Bottom of the lowest band, from local energies, in a rectangular lattice with plane group p2mg

A particle in the infinite continuum has H = −∇² + V, where

V = −1.5 C₁ + C₂
C₁ = cos y
C₂ = sin x sin y

The coordinates are the phases bᵢ·r of the cell's reciprocal basis, so ∇² = ∂x² + 0.75∂y², with energies in units of ħ²b₁²/2m. Reciprocal vectors G = (h, j) have integer entries, and |G|² = h² + 0.75j². Bound the least energy E₀, which is measured from V's mean.

Bounds are rounded outwards (lower ones down, upper ones up). Percentages come from the printed numbers.

Term by term V ≥ −(1.5×1 + 1×1) = −2.5, and subdividing the cell proves V ≥ v = −1.81. To improve on E₀ ≥ −1.81, write H = (∇ + ∇S)†·(∇ + ∇S) + ε, with S real and periodic. Here ε = V + ∇²S − |∇S|² is the local energy of exp(−S). The first term is nonnegative and annihilates exp(−S), so min ε ≤ E₀ ≤ max ε (Barta).

Build S from C₁ and C₂. Each symmetrized wave C below has −∇²C = tC, so its coefficient in ∇Cᵢ·∇Cⱼ is that in CᵢCⱼ times (tᵢ + tⱼ − t)/2.

wave | t | size at most
C₁ | 0.75 | 1
C₂ | 1.75 | 1
C₃ = cos 2y | 3 | 1
C₄ = cos 2x | 4 | 1
C₅ = sin x sin 2y | 4 | 1
C₆ = cos 2x cos 2y | 7 | 1

C₁² = 1/2 + (1/2) C₃, so |∇C₁|² = 3/8 − (3/8) C₃
C₁C₂ = (1/2) C₅, so ∇C₁·∇C₂ = −(3/8) C₅
C₂² = 1/4 − (1/4) C₃ − (1/4) C₄ + (1/4) C₆, so |∇C₂|² = 7/16 − (1/16) C₃ + (1/16) C₄ − (7/16) C₆

For S = s₁C₁ + s₂C₂, ε has mean −0.375 s₁² − 0.4375 s₂², and its terms include C₁ times −1.5 − 0.75 s₁ and C₂ times 1 − 1.75 s₂.

The coefficients −2 and 4/7 would make ∇²S cancel V. Tuned for a term-by-term estimate, S = −0.22 C₁ + 0.57 C₂ gives
ε = −0.16029375 − 1.335 C₁ + 0.0025 C₂ + 0.03845625 C₃ − 0.02030625 C₄ − 0.09405 C₅ + 0.14214375 C₆.
The waves add up to at most 1.6325 in size, so E₀ ≥ −1.793.

Tuned for the true minimum, S = −0.84 C₁ + 0.36 C₂ gives
ε = −0.3213 − 0.87 C₁ + 0.37 C₂ + 0.2727 C₃ − 0.0081 C₄ − 0.2268 C₅ + 0.0567 C₆.
At (π/2, 0), ε ≈ −0.967, and subdivision proves −0.985 ≤ ε ≤ 0.95 everywhere.

Since min ε is concave in S, it can be maximized numerically, and then proved by subdivision. The listed waves join S in order of their terms' sizes in the last ε above. The shortfall is measured from the upper end of −0.87429 ≤ E₀ ≤ −0.87428, which Ritz's method and a Schur complement give in 501 fully symmetric functions (the ground state is positive, so it has that symmetry).

waves in S | rounded coefficients of C₁, C₂ | E₀ ≥ | relative shortfall | time
C₁ and C₂ | −0.84, 0.36 | −0.984 | 13% | 28 ms
+ C₃, C₅ | −1.0, 0.41 | −0.943 | 7.9% | 57 ms
+ C₄, C₆ | −1.1, 0.43 | −0.901 | 3.1% | 53 ms
+ 6 more from the previous row's ε | −1.2, 0.48 | −0.8825 | 0.94% | 0.3 s
+ 12 more from the previous row's ε | −1.3, 0.50 | −0.8758 | 0.17% | 2.0 s

Add one wave to C₁ and C₂ and optimize again. C₃ with a rounded coefficient of 0.022 gives E₀ ≥ −0.975 (removing 8.2% of the shortfall), C₄ with 0.0037 gives −0.979 (4.6%) and C₅ with −0.023 gives −0.971 (12%). C₆ removes little or nothing.

Second-order perturbation theory gives −1.5²×(1/2)/0.75 − 1²×(1/4)/1.75 ≈ −1.643, which is provably too low, by about 88% of |E₀|.